Density-matrix conditions for an eight-site piece of the triangular lattice in the attractive Hubbard model

The sites, with one orbital each, lie on a triangular grid:

 1   2   3       4
       5   6   7
         8

The 10 nearest-neighbour bonds are 1–2–3, 5–6–7, 2–5, 3–5, 3–6, 4–7, 5–8 and 6–8. The Hamiltonian is H = −t Σ hᵢⱼ + U Σ nᵢ↑nᵢ↓, where hᵢⱼ = Σσ (c†ᵢσ cⱼσ + h.c.) hops along a bond. Here t = 1 and U = −6, so energies are in units of t.

We bound E₀, the lowest energy of this finite lattice model with eight electrons and any spin, by minimizing ⟨H⟩ under conditions that every two-electron density matrix obeys. The dual solutions are verified in interval arithmetic.

Bounds are rounded outwards (lower ones down, upper ones up, after a tiny safety margin that can shift even round values). Gaps, gains and their percentages come from the printed numbers.

The one-electron levels are −3.063, −1.343, −0.830, 0, 0.469, 1.186, 1.581 and 2, so eight free electrons close a shell below a gap of 0.469. The best determinant found gives E₀ ≤ −26.911 and a Lanczos vector of spin 0 over 4900 determinants gives E₀ ≤ −27.927, a correlation energy of 1.016.

Averaged over spin rotations, the one- and two-electron density matrices have 1108 distinct entries, which fix ⟨H⟩ and are tied by ⟨Σnᵢ⟩ = 8 and ⟨c†c(Σnᵢ − 8)⟩ = 0. Condition D asks for ⟨A†A⟩ ≥ 0 for every combination A of products cc, which gives blocks of 36 singlet and 28 triplet pairs. Alone, it lets all 28 electron pairs take the ground state of two electrons with the one-body terms divided by 7. That energy is at least −6.0471 for a singlet and −0.6295 for a triplet, so E₀ ≥ 28×(−6.0471) = −169.3188. This puts 3.12 electrons in one orbital.

Q does the same for c†c†, and G for c†c less a constant, with 64 charge and 64 spin operators. T1 and T2 ask for ⟨A†A + AA†⟩ ≥ 0 with A made of ccc or of c†cc, in which three-electron terms cancel. Here their terms lie on at most two sites or on one of the 14 connected triples.

conditions | largest block | seconds | E₀ ≥ | gap/correlation energy
DQ | 36 | 0.4 | −168.001 | 13787%
DG | 64 | 1.0 | −28.462 | 53%
DQG | 64 | 1.2 | −28.357 | 42%
DQG + T1 | 84 | 2.0 | −28.243 | 31%
DQG + T2 terms within a bond | 68 | 1.9 | −28.337 | 40%
DQG + T2 terms on any two sites | 176 | 3.1 | −28.075 | 15%
DQG + T1 + T2 | 260 | 6.2 | −28.013 | 8.5%

The optima found violate the missing conditions by these lowest eigenvalues, for A with a unit vector of coefficients over distinct products of spin orbitals.

optimum | Q (singlet, triplet) | G (charge, spin) | T1 (spin ½, 3/2) | T2 (spin ½, 3/2)
D | −1.7, −1.7 | −7.9, −9.3 | −2.4, −2.3 | −9.3, −9.3
DQ | imposed | ≈ 0, −3.0 | −0.50, −0.50 | −3.0, −3.0
DG | −0.079, −0.023 | imposed | −0.094, −0.034 | −0.13, −0.062
DQG | imposed | imposed | −0.069, −0.027 | −0.086, −0.061
DQG + T1 | imposed | imposed | imposed | −0.049, −0.031

A most violated T2 operator at the DQG optimum has 2%, 66% and 32% of its weight on one, two and three sites. Of the 0.344 that T1 and T2 gain together, T1 alone brings 33% and T2 within bonds 6%. Taking one block out of DQG lowers its unrounded bound by 139.644 for G's spin block, 0.083 for Q's singlets, 0.049 for G's charge block and 0.038 for D's singlets, and by under 0.001 for D's triplets or Q's triplets. Some of the uncertified optimal moments compare with the trial state's as follows.

moment | DQ | DQG | all five | trial state
⟨n₁⟩ | 1.000 | 1.346 | 1.495 | 1.582
⟨n₂⟩ | 1.000 | 0.915 | 0.833 | 0.778
⟨n₃⟩ | 1.000 | 0.975 | 1.038 | 1.101
⟨n₄⟩ | 1.000 | 0.905 | 0.869 | 0.781
⟨n₅⟩ | 1.000 | 0.648 | 0.610 | 0.586
⟨n₁↑n₁↓⟩ | 3.500 | 0.638 | 0.712 | 0.758
⟨n₂↑n₂↓⟩ | 3.500 | 0.385 | 0.339 | 0.312
⟨n₃↑n₃↓⟩ | 3.500 | 0.420 | 0.443 | 0.472
⟨n₄↑n₄↓⟩ | 3.500 | 0.415 | 0.394 | 0.349
⟨n₅↑n₅↓⟩ | 3.500 | 0.247 | 0.218 | 0.204
⟨h₁₂⟩ | 0.000 | 0.841 | 0.827 | 0.819
⟨h₂₃⟩ | 0.000 | 0.760 | 0.744 | 0.746
⟨h₂₅⟩ | 0.000 | 0.603 | 0.574 | 0.533
⟨h₃₅⟩ | 0.000 | 0.735 | 0.754 | 0.776
⟨h₃₆⟩ | 0.000 | 0.591 | 0.572 | 0.547
⟨S₁·S₂⟩ | 0.000 | −0.038 | −0.042 | −0.043
⟨S₂·S₃⟩ | 0.000 | −0.033 | −0.037 | −0.039
⟨S₂·S₅⟩ | 0.000 | −0.024 | −0.026 | −0.025
⟨S₃·S₅⟩ | 0.000 | −0.032 | −0.038 | −0.042
natural occupation 3 | 1.000 | 1.588 | 1.583 | 1.587
natural occupation 4 | 1.000 | 1.388 | 1.435 | 1.507
natural occupation 5 | 1.000 | 0.667 | 0.587 | 0.492
natural occupation 6 | 1.000 | 0.406 | 0.418 | 0.398

As the electron number N varies, the first three rungs give these lower bounds.

N | best determinant | trial spin | E₀ ≤ | DQ | DG | DQG | last gap/correlation energy
4 | −14.572 | 0 | −15.399 | −37.426 | −15.597 | −15.589 | 23%
5 | −16.365 | 1/2 | −17.296 | −61.206 | −19.009 | −18.985 | 181%
6 | −20.889 | 0 | −21.945 | −91.054 | −22.320 | −22.278 | 32%
7 | −22.377 | 1/2 | −23.470 | −126.843 | −25.465 | −25.396 | 176%
8 | −26.911 | 0 | −27.927 | −168.001 | −28.462 | −28.357 | 42%
9 | −28.090 | 1/2 | −29.181 | −132.891 | −31.359 | −31.161 | 181%
10 | −32.596 | 0 | −33.509 | −102.994 | −34.117 | −33.861 | 39%